²⁵O in the d5/2–s1/2–d3/2 shell model with a Gaussian force

²⁵O is modelled as nine neutrons outside an inert ¹⁶O core, in the finite basis of the orbits 0d5/2, 1s1/2 and 0d3/2 at ε = 0, 0.9 and 5.1 MeV. They interact only through the force v exp(−r₁₂²/b²), for oscillator orbitals of length b, with v = −30 MeV in spin singlets and 6 MeV in triplets. Bound the ground-state energy E, the lowest of 37 levels.

Bounds are rounded outwards (lower ones down, upper ones up). Gaps come from the printed numbers, and each set of other percentages is rounded to sum to 100%, counting any unlisted rest.

Diagonal elements of the interaction V, in MeV:
d5/2–d5/2, J = 0, 2, 4: −2.31, −0.68, −0.30
d5/2–s1/2, J = 2, 3: −1.28, 0.28
d5/2–d3/2, J = 1…4: 0.43, −0.17, 0.21, −1.84
s1/2–s1/2, J = 0: −2.44
s1/2–d3/2, J = 1, 2: 0.28, −0.76
d3/2–d3/2, J = 0, 2: −1.40, −0.35
Between J = 0 pairs in d5/2, s1/2, d3/2, V ≈ [−2.31, −0.80, −2.23; −0.80, −2.44, −0.66; −2.23, −0.66, −1.40].

Average over all determinants of (d5/2)⁶ (s1/2)² (d3/2)¹. Pair counts times means of the unrounded V are 15·(−0.5611) for d5/2–d5/2, 12·(−0.3706) for d5/2–s1/2, 6·(−0.6101) for d5/2–d3/2, 1·(−2.4413) for s1/2–s1/2 and 2·(−0.3706) for s1/2–d3/2. With Σε = 6.9, this centroid gives E ≤ −12.80.

H is the sum over 36 pairs of V + (ε₁ + ε₂)/8, whose lowest eigenvalues are at least −4.230 (J = 0), −2.801 (J = 2), −1.872 (J = 4) and −1.697 (J = 0). So E ≥ 36·(−4.230) ≥ −152.28. By Sasaki's bound one pair state holds at most (9 − 1)/2 = 4 pairs, so filling the multiplets gives E ≥ 4·(−4.230) + 20·(−2.801) + 12·(−1.872) ≥ −95.41.

Minimizing ⟨H⟩ over two-body density matrices that obey necessary conditions gives a lower bound. Coupled to good angular momentum, the matrix has 30 entries. D, Q and G require ⟨O†O⟩ ≥ 0 for O = aa, a†a† and a†a, and T1 and T2 require ⟨O†O + OO†⟩ ≥ 0 for a†a†a† and a†a†a, in blocks labelled by the rank of O. Where a row's optimum clearly violates a block not yet imposed, one is named.
conditions | blocks, largest size | E ≥ | gap | violated eigenvalue | time
D | 5, 5 | −152.26 | 3000% | G(1): −6.5 | 20 ms
DQ | 10, 5 | −18.54 | 111% | G(1): −0.50 | 30 ms
DG | 11, 8 | −14.91 | 33% | Q(0): −0.20 | 60 ms
DQG | 16, 8 | −14.12 | 16% | T1(3/2): −0.044 | 60 ms
+T1 | 22, 10 | −13.88 | 11% | T2(3/2): −0.012 | 80 ms
+T2 | 29, 32 | −13.75 | 8.0% | – | 0.2 s
From above, Hartree–Fock (80 ms) gives −12.85 and diagonalization (37 states, 6 ms) gives −13.38. So −13.75 ≤ E ≤ −13.38 MeV, with the lower bound from the +T2 row, whose own certificate isn't printed. Gaps to that upper bound are shares of 4.63 MeV, the depth of V's lowest eigenvalue.

In the trial state, the DQG certificate's squares make up its gap of 0.74 MeV (G 81%, D 14%, Q 5%). Of its 6 G blocks, these matter most. Listed, from unrounded values, are the lowest eigenvalue at the DQ optimum, the MeV lost if the block is dropped, its squares' value in the trial state, and the main transitions in its leading square.
block | eigenvalue | loss | value | transitions
(1) | −0.50 | 0.95 | 0.42 | 54% d3/2→d5/2, 30% d5/2→d5/2, 9% s1/2→s1/2
(3) | −0.50 | 0.058 | 0.06 | 82% d5/2→d5/2, 8% s1/2→d5/2, 8% d5/2→s1/2
(2) | −0.22 | 0.048 | 0.11 | 49% d3/2→d5/2, 27% d3/2→s1/2, 10% d5/2→s1/2

The orbits' occupations (uncertified), and the number of pairs in the fullest J = 0 state, with I the total spin:
optimum | d5/2 | s1/2 | d3/2 | pairs | ⟨I²⟩
DQ | 5.25 | 1.75 | 2.00 | 3.29 | −14.2
DQG | 5.74 | 1.91 | 1.35 | 1.30 | 0.1
+T1 | 5.72 | 1.92 | 1.36 | 1.22 | 1.2
+T2 | 5.73 | 1.91 | 1.35 | 1.20 | 1.6
Hartree–Fock | 6.00 | 1.99 | 1.01 | 1.00 | 3.8
diagonalization | 5.91 | 1.98 | 1.11 | 1.02 | 3.8

With ⟨H⟩ ≤ −13.38 added, the last rung proves that the lowest state has, on average, 5.38 to 5.97 nucleons in d5/2, 1.72 to 2.00 in s1/2 and 1.04 to 1.71 in d3/2.